Extended Bose–Hubbard model on the chain of fused hexagons at filling 1/2

Each site of the infinite chain of fused hexagons (two legs ABAB…, with rungs between the A sites) holds any number of bosons, n = b†b. An A site (1/2 of all) has 2 leg bonds and 1 rung bond, and a B site has 2 leg bonds.
H = −Σ_leg K_ij − 2 Σ_rung K_ij + 10 Σ_leg n_i n_j + 20 Σ_rung n_i n_j + Σ u_i, with K_ij = b_i†b_j + h.c. and u = 15n(n − 1).
Bound e, the lowest energy per site at mean density ⟨n⟩ = 1/2.

Bounds and percentage ranges are rounded outwards (lower ends down, upper ends up). Gaps and other percentages come from the printed numbers.

Anderson's bound writes H as a sum of overlapping cluster Hamiltonians h, each at least its lowest level. Single bonds need no chemical potential here. Each h conserves N = Σ n, so small N can be diagonalized (levels at or near the minimum are rounded down, to certified floors). For the tail of large N, h is bounded by a sum of one-site floors, since ±K_ij ≤ n_i + n_j, and n_i n_j ≥ 0.
A leg bond, from A to B, has h = −K₁₂ + 10n₁n₂ + ¼u₁ + ½u₂. On |0, 2⟩, |1, 1⟩, |2, 0⟩ it is [15, −√2, 0; −√2, 10, −√2; 0, −√2, 15/2]. For N = 0…2 the lowest levels are 0, −1.0001, 6.819. For whole n the floor is 3.75n² − 4.75n ≥ 8n − 10.5 on A and 7.5n² − 8.5n ≥ 8n − 9 on B, so h ≥ 8N − 19.5, which is at least 4.5 from N = 3 on.
A rung bond has h = −2K₁₂ + 20n₁n₂ + ½(u₁ + u₂). On |1, 1⟩, |2, 0⟩ (symmetrized) it is [20, −4; −4, 15]. For N = 0…2 the lowest levels are 0, −2.0001, 12.783. For whole n the floor is 7.5n² − 9.5n ≥ 10n − 12 on each end, so h ≥ 10N − 24, which is at least 6 from N = 3 on.
So e ≥ −1.0001 + 1/4 × (−2.0001) ≥ −1.501.

For the star of bonds around an A site, let h be 0.9u − 8.91n at the centre, plus the mean of u − 9.06n − 2K + 20n n_centre over its 2 leg neighbours, plus 0.1u − 0.15n − K + 10n n_centre for its rung neighbour. For N = 0…7 the lowest levels are 0, −9.426, −9.429, −9.4335, −6.552, −0.69, 8.162, 18.584. For whole n the floor is 13.5n² − 25.41n ≥ 10n − 21.91 on the centre, 7.5n² − 13.03n ≥ 10n − 16.06 on each of 2 tips and 1.5n² − 2.65n ≥ 10n − 26.6 on one tip, so h ≥ 10N − 80.63, which is at least −0.63 from N = 8 on. The stars add up to H with u replaced by u − 9.06n, so e ≥ 4.53 + 1/2 × (−9.4335) ≥ −0.187.

Trial states bound e from above. The best Gutzwiller product of one-site states that was found has n = 0 on A, and n = 1 on B. On-site energy 0, neighbours' interaction 0 and hopping 0 give, allowing 0.001 for rounding errors, e ≤ 0.001. Products of clusters of 2 and 1 sites, holding all the rung bonds, give 0.001. Matrix-product states of bond dimension 2, 4, 8 and 12 give −0.050, −0.099, −0.101 and −0.101.

In the table, a cluster's bonds first have equal weights within a class, each with its share of its ends. Then each u, n, K_ij and n_i n_j gets its own weight. The chemical potential is optimized for every entry. Sectors up to the listed N (lower for a row's smaller clusters) are certified one by one, on symmetric states, which hold the lowest level by Perron–Frobenius. A double star is a bond and every bond that touches it. A ball of radius 2 has the sites within two steps of one, and their bonds. Gaps from the reweighted bounds to −0.101 are relative to T = 0.206, the size of the hopping energy in the matrix-product state.
clusters | sites | N ≤ | states in the largest sector | e ≥ (equal) | e ≥ (reweighted) | gap | seconds
bonds | 2, 2 | 24 | 25 | −1.501 | −1.501 | 680% | 0.2
stars | 4, 3 | 6 | 50 | −0.621 | −0.185 | 41% | 0.2
double stars | 5, 6 | 9 | 495 | −0.399 | −0.176 | 36% | 1
hexagons | 6 | 9 | 518 | −0.213 | −0.213 | 54% | 0.2
balls of radius 2 | 8, 7 | 14 | 35838 | −0.447 | −0.136 | 17% | 16

Once averaged over the lattice's symmetries, a state has the same ⟨n⟩, ⟨u⟩ and ⟨K⟩ throughout each class, and reweighting exploits that. The optimum of the equally weighted balls of radius 2 has these uncertified averages (leaving out a cluster whose bonds' best weights are nearly 0, where any missing share lies):
part | averages | its best share of the class's u or K
α: 1 B site of degree 2 | ⟨n⟩ = 0.73, ⟨u⟩ = 0.001 | 0.61
β: 2 A sites of degree 3 | ⟨n⟩ = 0.19, ⟨u⟩ = 0.001 | 0.88
γ: 2 B sites of degree 1 | ⟨n⟩ = 0.74, ⟨u⟩ = 0.002 | 0.38
δ: 2 A sites of degree 1 | ⟨n⟩ = 0.78, ⟨u⟩ = 0.002 | 0.11
2 leg bonds α–β | ⟨K⟩ = 0.12 | 0.53
2 leg bonds β–γ | ⟨K⟩ = 0.20 | 0.47
2 rung bonds β–δ | ⟨K⟩ = 0.35 | 1.00
After reweighting, ⟨u⟩ = 0.005 on B sites, ⟨u⟩ = 0.003 to 0.004 on A sites, ⟨K⟩ = 0.19 on leg bonds and ⟨K⟩ = 0.19 on rung bonds. Leaving the weights of n, of u or of the bonds unoptimized gives −0.279, −0.140 or −0.180. With all weights free, also making equivalent sites agree on every P(n) up to n = 4 adds nothing visible. Thus −0.136 ≤ e ≤ −0.101, and the Gutzwiller bound is too high by 49% to 67% of T.

With the hopping scaled by s, using reweighted double stars (the Gutzwiller bound stays at 0.001):
s | e ≥
1/4 | −0.012
1/2 | −0.045
3/4 | −0.101
5/4 | −0.272
3/2 | −0.387
2 | −0.673
As e is concave in s, the true hopping energy at s = 1 is at least (−0.673 + 0.101)/1 = −0.572 and at most (−0.101 + 0.012)/0.75 < −0.118.